Choosing N-representability conditions beyond P, Q and G: 7 electrons in 6 orbitals of the radical [CH2]SN with its C–H4 and C–H5 bonds stretched to 1.60 Å

The radical CH₄NS (SMILES [CH2]SN), with its C–H4 and C–H5 bonds stretched from 1.07 to 1.60 Å. We keep 7 electrons in 6 localized ROHF/cc-pVDZ orbitals of the doublet, and freeze the other 26. Filled in the mean field: 1 = σ(C–H5), 2 = σ(C–H4), 3 = p(S). Half filled: 4 = p(C). Empty: 5 = σ*(C–H4), 6 = σ*(C–H5).

H = Σ h_pq E_pq + ½ Σ (pq|rs)(E_pq E_rs − δ_qr E_ps), where E_pq = a_p†a_q + b_p†b_q, and a and b annihilate up and down electrons. Our bounds are for this finite model, defined by these rounded integrals, with h_pq = h_qp, (pq|rs) = (qp|rs) = (rs|pq) and all others zero. Repulsion integrals under 15 were replaced by their mean field. All energies are in millihartree.
h11 = −2570, h22 = −2548, h33 = −2118, h44 = −2420, h55 = −2174, h66 = −2165, h12 = −126, h13 = 19, h14 = −76, h15 = −32, h16 = −373, h23 = −16, h24 = −27, h25 = −370, h26 = −20, h34 = −261, h36 = 91, h45 = −2, h46 = 46, h56 = −1
(11|11) = 552, (11|22) = 320, (11|33) = 239, (11|44) = 398, (11|55) = 337, (11|66) = 525, (22|22) = 544, (22|33) = 241, (22|44) = 384, (22|55) = 529, (22|66) = 331, (33|33) = 447, (33|44) = 311, (33|55) = 242, (33|66) = 248, (44|44) = 499, (44|55) = 394, (44|66) = 398, (55|55) = 557, (55|66) = 347, (66|66) = 545
(12|12) = 15, (14|14) = 39, (15|15) = 20, (16|16) = 148, (24|24) = 29, (25|25) = 156, (26|26) = 20, (34|34) = 46, (45|45) = 22, (46|46) = 28, (56|56) = 19
(11|15) = −17, (11|16) = 22, (11|25) = 89, (11|26) = 33, (11|34) = 57, (11|36) = −27, (11|46) = 26, (22|12) = 25, (22|14) = 16, (22|15) = 35, (22|16) = 82, (22|26) = −21, (22|34) = 57, (22|36) = −20, (22|46) = −22, (33|16) = 43, (33|25) = 46, (33|34) = −39, (33|36) = 21, (33|46) = −25, (33|56) = −16, (44|12) = 25, (44|14) = 44, (44|16) = 100, (44|24) = 27, (44|25) = 109, (44|34) = 72, (44|36) = −18, (44|56) = −23, (55|12) = 20, (55|14) = 18, (55|15) = 29, (55|16) = 94, (55|26) = −19, (55|34) = 61, (55|36) = −21, (55|46) = −20, (66|25) = 97, (66|26) = 27, (66|34) = 56, (66|36) = −30, (66|46) = 20
(12|16) = 24, (12|25) = 21, (14|16) = 28, (14|24) = 17, (16|25) = 41, (16|34) = 25, (16|46) = −30, (24|45) = 18, (25|34) = 25, (25|45) = −15, (34|36) = −16

How cheaply can we bound the energy E of the lowest doublet to within 0.3? The variational 2-RDM (two-electron reduced density matrix) lower bound, or bootstrap, is a semidefinite program. Its unknowns are the one- and two-body moments (expectation values), and it minimizes ⟨H⟩ under conditions that the true state meets. The moments that it finds, the minimizer, need not be those of any state. They can be taken real, and averaged over spin rotations. For an open shell, averaging over rotations makes the program smaller but the bound weaker. We start with the sum rules ⟨N⟩ = 7, ⟨E_pq N⟩ = 7⟨E_pq⟩ and ⟨S²⟩ = ¾, and with ⟨O†O⟩ ≥ 0 for every O that removes two electrons (the P condition), adds two (Q) or moves one (G). At each step we try further conditions, going on to larger ones, up to a limit, if none gains much. We shortlist them by their results, and from that list keep the cheapest that meets the target, or else the cheapest that gains at least two thirds as much as the best.

For orbital 1, say, n1 = E11, m1 = 2 − n1, q1 = n1 − 1, S1 is its spin, and z1, s1 and d1 project on zero, single and double occupation. A configuration lists the number of electrons in each orbital. The upper bound comes from a trial state, here the lowest doublet eigenvector, at −10170.320. Its main configurations, with their weights rounded down, are 222100 92.6%, 202120 2.9%, 022102 2.4%, 212110 0.60%, 122002 0.26%, 112111 0.18%. Numbers are computed in floating point unless they are called proved. Proved bounds are rounded outwards. Unproved energies and gains can be off by 1 in their last digit, as we round them so that they add up. Working uses the printed numbers, an expectation value given without working uses the unrounded moments, and a 0 may be a small number rounded.

Step 1. P, Q and G give −10177.414, which leaves a gap of 7.094. We show a few of the moments, rounded, in units of 10⁻⁴. We mostly pick ones that differ a lot from the trial state's, or that a test below depends on.
moment | meaning | trial state | minimizer
d6 | σ*(C–H5) doubly occupied | 286 | 340
m1n6 | holes in σ(C–H5) times electrons in σ*(C–H5) | 1134 | 1330
m2n6 | holes in σ(C–H4) times electrons in σ*(C–H5) | 86 | 448
n5n6 | electrons in σ*(C–H4) times electrons in σ*(C–H5) | 71 | 454
S4·S6 | spin correlation of p(C) and σ*(C–H5) | 0 | 82
E52 | an electron from σ(C–H4) to σ*(C–H4) | −15 | −10
E52² | a pair from σ(C–H4) to σ*(C–H4) | −3405 | −3568
Against the trial state, the minimizer changes the terms of H that move no electrons by +9.18. Among the others, it saves most on moving an electron from σ(C–H4) to σ*(C–H4) (−3.32), then a pair from σ(C–H4) to σ*(C–H4) (−2.55), then two electrons from σ(C–H5) and σ(C–H4) to σ*(C–H4) and σ*(C–H5) (−2.18).

Erdahl's T1 condition is ⟨O†O + OO†⟩ ≥ 0 for any sum O of products of three annihilators. The three-body terms cancel. T2 is like T1, but for products of a creator followed by two annihilators. The negative eigenvalues of the whole T1 matrix, over spin orbitals, add up to −2050 in those units, with most weight on products of the orbitals 245 (20%), 146 (12%), 256 (7%) and 126 (7%). Those of T2 add up to −10006, led by 5†45 (6%), 2†24 (5%), 5†25 (5%) and 2†25 (5%).

To find the numbered tests, we scan thousands of simple inequalities at the minimizer, and pick a few that it breaks, favouring short ones with a large estimated gain. For contrast, we sometimes add one that it meets.

(1) An odd number of electrons in σ(C–H5), p(C) and σ*(C–H5) leaves a net spin. With Y = m1 − q4 − n6 and T = S1 − S4 + S6, Y + 2Tz is odd, so its square is at least 1, and averaging over rotations gives 3Y² + 4T² ≥ 3.
⟨Y²⟩ = ⟨1 + m1 + n6 + 2 z1 − s4 + 2 d6 − 2 m1q4 − 2 m1n6 + 2 q4n6⟩ = 10000 + 690 + 743 + 2(318) − 9890 + 2(340) − 2(−18) − 2(1330) + 2(−57) = 121
⟨T²⟩ = ⟨¾ s1 + ¾ s4 + ¾ s6 − 2 S1·S4 + 2 S1·S6 − 2 S4·S6⟩ = ¾(54) + ¾(9890) + ¾(63) − 2(33) + 2(−15) − 2(82) ≈ 7245
⟨3Y² + 4T² − 3⟩ = 3(121) + 4(7245) − 30000 = −657, which is impossible. The trial state gives 171. Mixing in 657/828 ≈ 79% of the trial state would repair it, so alone it can close at most that much of the gap.

(2) The spin of p(C) can couple to σ*(C–H5) only while that holds one electron, and S4·S6 is −¾ in a singlet and ¼ in a triplet. So S4·S6 ≤ ¼ s6.
⟨¼ s6 − S4·S6⟩ = ¼(63) − 82 ≈ −66, which is impossible. The trial state gives 16.

Three sets in braces give the orbitals for each of O's three factors. Doublet or quartet limits O to that spin. We can ask that a few orbitals have a positive reduced density matrix, with only the electron numbers and spins that the other orbitals can complete. Its higher moments are new unknowns, shared with any other condition on those orbitals. The Brillouin conditions are ⟨[H, E_pq]⟩ = 0, which holds in any eigenstate.
A condition's cost is its number of Lagrange multipliers: one for an equation or inequality, and r(r + 1)/2 for each spin block with r rows, which makes 2034 for P, Q and G. Its least eigenvalue is that of its matrix at the current minimizer, in the moments' units, with a row for each distinct product of operators. Its gain is the rise in the bound when we add it and solve again. A density matrix has a row for each allowed state. Higher moments are chosen to make the least eigenvalue as large as possible, even where kept conditions share them.
To search for good orbitals for a type of condition, we estimate the gains of many choices, solve with up to three of the most promising, and list the best. Other candidates may just take the orbitals of a numbered test. In all we solve with 14 conditions, and list 8.
condition | cost | least eigenvalue | gain
(1) alone | 1 | – | 0.116
density matrix of {4,6} | 15 | −37 | 0.094
Brillouin conditions | 15 | – | 0.000
T2 on {2,5}†{4}{2,5,6} | 99 | −158 | 1.773
density matrix of {1,4,6} | 104 | −12 | 0.593
quartet T1 | 210 | −35 | 0.252
quartet T2 on {2,4,5,6}†{1,4,5}{2,4,5} | 300 | −94 | 1.959
T1 on {1,2,5}{1,2,5}{1,4,5,6} | 379 | −141 | 2.853
Nothing comes from the Brillouin conditions, since P, Q and G are the same in any orbitals, so that no rotation of the minimizer can lower its energy. We keep quartet T2 on {2,4,5,6}†{1,4,5}{2,4,5}, and the gap falls to 5.135.

Step 2.
moment | meaning | trial state | minimizer
m1n5 | holes in σ(C–H5) times electrons in σ*(C–H4) | 83 | 416
n5n6 | electrons in σ*(C–H4) times electrons in σ*(C–H5) | 71 | 422
E52 | an electron from σ(C–H4) to σ*(C–H4) | −15 | −16
E51q4 | an electron from σ(C–H5) to σ*(C–H4), times excess electrons in p(C) | −1 | 86
E41E42 | electrons from σ(C–H5) to p(C) and from σ(C–H4) to p(C) | −5 | −136

The negative eigenvalues of T1 add up to −1720, led by 146 (13%), 245 (11%), 126 (9%) and 156 (8%). Those of T2 add up to −7415, led by 2†16 (5%), 1†25 (4%), 5†16 (4%) and 4†25 (4%).

(3) Let T = S1 + S3 + S4, the spin of σ(C–H5), p(S) and p(C), and X = s4 − s1 − s3. If just 4 is singly occupied, X = 1 and a spin is left over, so T² ≥ ¾. Otherwise X ≤ 0. So T² ≥ ¾X.
⟨T² − ¾X⟩ = ⟨(3/2) s1 + (3/2) s3 + 2 S1·S3 + 2 S1·S4 + 2 S3·S4⟩ = (3/2)(50) + (3/2)(21) + 2(−3) + 2(−20) + 2(−4) = 52.5, so it holds. The trial state gives 132.

T2′ extends T2 by letting each of its two squares add its own single annihilators, on any of the same orbitals, to O.
(4) This tests the amplitude for moving two electrons from σ(C–H5) and σ(C–H4) to p(C) with the T2′ operators u = E14a4, v = E15a2 and w = q4a2, writing (u,v) for ⟨u†v + vu†⟩.
(u,u) = ⟨½ − ½ q4 − ½ s4 + ½ m1q4⟩ = 5000 − ½(−88) − ½(9852) + ½(6) = 121
(v,v) = ⟨m2 − ½ m1m2 + ½ m1n5 − ½ m2n5 − 2 S1·S5⟩ = 782 − ½(383) + ½(416) − ½(1473) − 2(−1) = 64
(w,w) = ⟨1 − s4⟩ = 10000 − 9852 = 148
(u,v) = ⟨½ E24E54⟩ = ½(−24) = −12
(u,w) = ⟨−E41E42⟩ = 136
(v,w) = ⟨E51q4⟩ = 86
For O = u + v − w, (O,O) = 121 + 64 + 148 + 2(−12) − 2(136) − 2(86) = −135, which is impossible. The trial state gives 202. So alone it can close at most 135/337 ≈ 40% of the gap.

We solve with 16 conditions, and list 9.
condition | cost | least eigenvalue | gain
(4) alone | 1 | – | 0.030
(4) with any coefficients | 6 | −47 | 0.030
Brillouin conditions | 15 | – | 0.005
(3) for every choice of orbitals | 60 | – | 0.000
density matrix of {1,2,5} | 104 | −4.1 | 0.570
density matrices of all pairs | 225 | −11 | 0.013
quartet T2 on {1,2,4,6}†{1,5,6}{2,5,6} | 300 | −60 | 0.636
T2 on {1,2,6}†{1,2}{4,6} | 378 | −53 | 0.498
T1 on {1,2}{1,5,6}{1,4,5,6} | 396 | −79 | 1.286
We keep T1 on {1,2}{1,5,6}{1,4,5,6}, and the gap falls to 3.849.

Step 3.
moment | meaning | trial state | minimizer
m1n5 | holes in σ(C–H5) times electrons in σ*(C–H4) | 83 | 244
n5n6 | electrons in σ*(C–H4) times electrons in σ*(C–H5) | 71 | 250
S4·S5 | spin correlation of p(C) and σ*(C–H4) | −32 | 0
E52 | an electron from σ(C–H4) to σ*(C–H4) | −15 | −26
E42E54 | electrons from σ(C–H4) to p(C) and from p(C) to σ*(C–H4) | −1102 | −1480

The negative eigenvalues of T1 add up to −637, led by 245 (26%), 446 (10%), 146 (8%) and 126 (6%). Those of T2 add up to −3113, led by 5†45 (7%), 4†25 (5%), 6†16 (4%) and 2†24 (4%).

(5) This tests the amplitude for moving an electron from σ(C–H4) to σ*(C–H4) with the T2 operators u = E45a2, v = E42a5, w = E42a2 and x = E45a5.
(u,u) = ⟨½ m2 + ½ n5 + ½ m2q4 − ½ m2n5 − ½ q4n5 − 2 S4·S5⟩ = 95
(v,v) = ⟨½ m2 + ½ n5 + ½ m2q4 − ½ m2n5 − ½ q4n5 − 2 S2·S4⟩ = 134
(w,w) = ⟨½ − ½ m2 − ½ q4 + z2 + ½ m2q4⟩ = 4942
(x,x) = ⟨½ + ½ q4 − ½ n5 + d5 − ½ q4n5⟩ = 4940
(u,v) = ⟨−¼ m2 − ¼ n5 − ¼ m2q4 + ¼ m2n5 + ¼ q4n5 + S2·S4 − S2·S5 + S4·S5⟩ = −67
(u,w) = ⟨½ E52 − ½ E52m2 + ½ E42E54⟩ = −753
(u,x) = ⟨−½ E52 + ½ E52n5 − ½ E52q4 − ½ E42E54⟩ = 762
(v,w) = ⟨−½ E52m2 − ½ E52q4 − ½ E42E54⟩ = 745
(v,x) = ⟨½ E52n5 + ½ E42E54⟩ = −736
(w,x) = ⟨½ E52²⟩ = −1713
For O = 6u − 4v + w − x, (O,O) = 36(95) + 16(134) + 4942 + 4940 − 48(−67) + 12(−753) − 12(762) − 8(745) + 8(−736) − 2(−1713) = −7940, which is impossible. The trial state gives 2252. So alone it can close at most 7940/10192 ≈ 78% of the gap.

We solve with 15 conditions, and list 9.
condition | cost | least eigenvalue | gain
(5) alone | 1 | – | 0.241
T2 on {4}†{2,5}{2,5} | 11 | −53 | 0.242
Brillouin conditions | 15 | – | 0.005
T2 on {2,5}†{4}{1,2,5} | 99 | −83 | 0.541
density matrix of {2,4,5} | 104 | −7.4 | 0.654
density matrices of all pairs | 225 | 0.01 | 0.000
quartet T2 on {1,2,4,6}†{1,5,6}{2,5,6} | 300 | −23 | 0.156
quartet T2 on {1,2,6}†{4,5,6}{1,2,5,6} | 378 | −26 | 0.319
T1 on {2,4}{1,2,5}{4,5,6} | 396 | −86 | 0.859
We keep the density matrix of {2,4,5}, and the gap falls to 3.195.

Step 4.
moment | meaning | trial state | minimizer
m1n5 | holes in σ(C–H5) times electrons in σ*(C–H4) | 83 | 250
m2n6 | holes in σ(C–H4) times electrons in σ*(C–H5) | 86 | 211
n5n6 | electrons in σ*(C–H4) times electrons in σ*(C–H5) | 71 | 244
E21 | an electron from σ(C–H5) to σ(C–H4) | 100 | 165
E52E43 | electrons from σ(C–H4) to σ*(C–H4) and from p(S) to p(C) | −423 | −631
Against the trial state, the minimizer changes the terms of H that move no electrons by +6.33. Among the others, it saves most on moving an electron from σ(C–H5) to σ(C–H4) (−1.24), then two electrons from σ(C–H4) and p(S) to p(C) and σ*(C–H4) (−1.04), then two electrons from σ(C–H5) and σ(C–H4) to σ*(C–H4) and σ*(C–H5) (−0.97).

The negative eigenvalues of T1 add up to −515, led by 446 (13%), 245 (9%), 146 (9%) and 126 (7%). Those of T2 add up to −2477, led by 6†16 (5%), 1†16 (4%), 2†16 (4%) and 1†44 (3%).

Braces limit O to some orbitals.
We solve with 20 conditions, and list 11.
condition | cost | least eigenvalue | gain
density matrix of {1,2,5} | 104 | −1.0 | 0.237
quartet T1 | 210 | −3.5 | 0.019
density matrices of all pairs | 225 | −1.4 | 0.003
quartet T2 on {1,2,4,6}†{1,5,6}{2,5,6} | 300 | −16 | 0.076
T2 on {1,2,6}†{1,2}{4,6} | 378 | −16 | 0.070
T1 on {1,4}{1,2,6}{4,5,6} | 396 | −36 | 0.292
T1 on {2,4}{1,2,5}{4,5,6} | 396 | −36 | 0.269
T2′ on {1,4,6} | 606 | −43 | 0.123
quartet T2 on {1,2,3,4}†{1,3,5,6}{2,3,5,6} | 820 | −16 | 0.122
density matrix of {1,2,4,6} | 846 | −1.4 | 0.908
T1 on {1,2,4,5,6} | 875 | −47 | 0.987
We keep the density matrix of {1,2,4,6}, and the gap falls to 2.287.

Step 5.
moment | meaning | trial state | minimizer
n5 | electrons in σ*(C–H4) | 730 | 794
m1n5 | holes in σ(C–H5) times electrons in σ*(C–H4) | 83 | 164
n5n6 | electrons in σ*(C–H4) times electrons in σ*(C–H5) | 71 | 161
E51E62 | electrons from σ(C–H5) to σ*(C–H4) and from σ(C–H4) to σ*(C–H5) | 521 | 759
E52E43 | electrons from σ(C–H4) to σ*(C–H4) and from p(S) to p(C) | −423 | −586

The negative eigenvalues of T1 add up to −285, led by 156 (9%), 136 (8%), 256 (8%) and 446 (8%). Those of T2 add up to −1419, led by 6†16 (5%), 3†35 (4%), 1†36 (4%) and 2†25 (4%).

(6) W = 3 S3·S4 − 5 S3·S5 vanishes unless p(S) has an unpaired electron. If only orbital 4 has one too, W ≥ −9/4, and if only 5 has, W ≥ −5/4. If both have, W is −½ in the quartet and −3 or 4 in the doublets. So W ≥ −3 s3.
⟨3 s3 + 3 S3·S4 − 5 S3·S5⟩ = 3(16) + 3(−7) − 5(1) = 22, so it holds. The trial state gives 70.

Three-positivity is ⟨O†O⟩ ≥ 0 for every O with terms of degree one and three, with the three-body moments as new unknowns.
We solve with 20 conditions, and list 11.
condition | cost | least eigenvalue | gain
(6) alone | 1 | – | 0.000
Brillouin conditions | 15 | – | 0.011
quartet T1 | 210 | −4.1 | 0.024
T1 on {1,2,5,6} | 220 | −9.1 | 0.147
density matrices of all pairs | 225 | −1.1 | 0.002
quartet T2 on {1,2,3,4}†{1,3,5,6}{2,3,5,6} | 820 | −6.4 | 0.047
T1 on {1,2,4,5,6} | 875 | −29 | 0.373
T2 on {3,4}†{1,3,4}{1,2,3,5} | 991 | −8.0 | 0.077
three-positivity on {1,2,5} | 1094 | −0.80 | 0.070
density matrices of {1,2,5,6} and {1,3,4,6} | 1692 | −0.59 | 1.191
T2 on {1,2,5,6} | 2380 | −17 | 0.142
We keep the density matrices of {1,2,5,6} and {1,3,4,6}, and the gap falls to 1.096.

Step 6.
moment | meaning | trial state | minimizer
m2 | holes in σ(C–H4) | 721 | 747
n5 | electrons in σ*(C–H4) | 730 | 763
n6 | electrons in σ*(C–H5) | 635 | 663
E51E62 | electrons from σ(C–H5) to σ*(C–H4) and from σ(C–H4) to σ*(C–H5) | 521 | 638
E52E43 | electrons from σ(C–H4) to σ*(C–H4) and from p(S) to p(C) | −423 | −528

The negative eigenvalues of T1 add up to −132, led by 245 (12%), 446 (11%), 255 (8%) and 256 (8%). Those of T2 add up to −520, led by 2†25 (5%), 4†25 (5%), 2†35 (5%) and 3†35 (4%).

We solve with 10 conditions, and list 9.
condition | cost | least eigenvalue | gain
quartet T1 | 210 | −0.82 | 0.001
density matrices of all pairs | 225 | 0.15 | 0.000
density matrix of {1,2,4,5} | 846 | −0.33 | 0.242
T1 on {1,2,4,5,6} | 875 | −9.2 | 0.086
T1 on {2,4,5}{1,2,3,5}{1,2,5,6} | 1516 | −13 | 0.083
all of T1 | 2695 | −16 | 0.164
quartet T2 on {2,3,4,5,6}†{1,3,4,5,6}{2,3,4,5,6} | 2850 | −6.7 | 0.035
T2′ on {1,2,3,4,5,6}†{2,3,5}{2,4,5,6} | 10263 | −23 | 0.256
T2′ on {1,2,3,4,6}†{1,2,5}{1,2,3,4,5,6} | 12708 | −22 | 0.357
We keep the density matrix of {1,2,4,5}, and the gap falls to 0.854.

Step 7.
moment | meaning | trial state | minimizer
m2 | holes in σ(C–H4) | 721 | 743
n5 | electrons in σ*(C–H4) | 730 | 754
n6 | electrons in σ*(C–H5) | 635 | 656
E52E43 | electrons from σ(C–H4) to σ*(C–H4) and from p(S) to p(C) | −423 | −519
E61E52 | electrons from σ(C–H5) to σ*(C–H5) and from σ(C–H4) to σ*(C–H4) | −851 | −924
Against the trial state, the minimizer changes the terms of H that move no electrons by +2.08. Among the others, it saves most on moving two electrons from σ(C–H5) and σ(C–H4) to σ*(C–H4) and σ*(C–H5) (−0.60), then two electrons from σ(C–H4) and p(S) to p(C) and σ*(C–H4) (−0.48), then a pair from σ(C–H5) to σ*(C–H5) (−0.34).

The negative eigenvalues of T2 add up to −364, led by 2†35 (6%), 3†35 (5%), 4†25 (5%) and 3†23 (5%).

We solve with 6 conditions, and list 5.
condition | cost | least eigenvalue | gain
Brillouin conditions | 15 | – | 0.014
density matrix of {2,4,5,6} | 846 | −0.41 | 0.159
T2′ on {1,2,3,4,6}†{1,2,5}{1,2,3,4,5,6} | 12708 | −17 | 0.235
three-positivity on {1,2,3,4,5} | 21330 | −12 | 0.124
all of T2 | 27531 | −17 | 0.372
We keep all of T2, and the gap falls to 0.482.

We stop here, as the conditions have grown too costly.

These seven additions cost 31715, and fall short of the target. Leaving out each addition in turn would lose 0.000, 0.000, 0.000, 0.059, 0.138, 0.092 and 0.372. For comparison, P, Q and G would leave 1.868 with all of T1 at a cost of 2695, or 0.230 with all of T2′ at a cost of 30201.

For the member of the multiplet with Sz = S, which S₊ annihilates, instead of the average over rotations, P, Q and G alone would cost 5772 and leave an energy gap of 2.663.

For the conditions that we kept, the Lagrange multipliers write H as a constant plus terms with nonnegative expectation values (a sum-of-squares certificate, too long to print). Rounding them and the trial state, checking in exact arithmetic and rounding the result outwards proves −10170.803 ≤ E ≤ −10170.320.
Evaluating the certificate in the trial state shows where the remaining gap is, rounded so as to add up: 0.004 in P, 0.015 in Q, 0.156 in G, 0.025 in the density matrix of {1,2,4,6}, 0.045 in the density matrices of {1,2,5,6} and {1,3,4,6}, 0.024 in the density matrix of {1,2,4,5} and 0.213 in all of T2. The other conditions have under 0.001 each.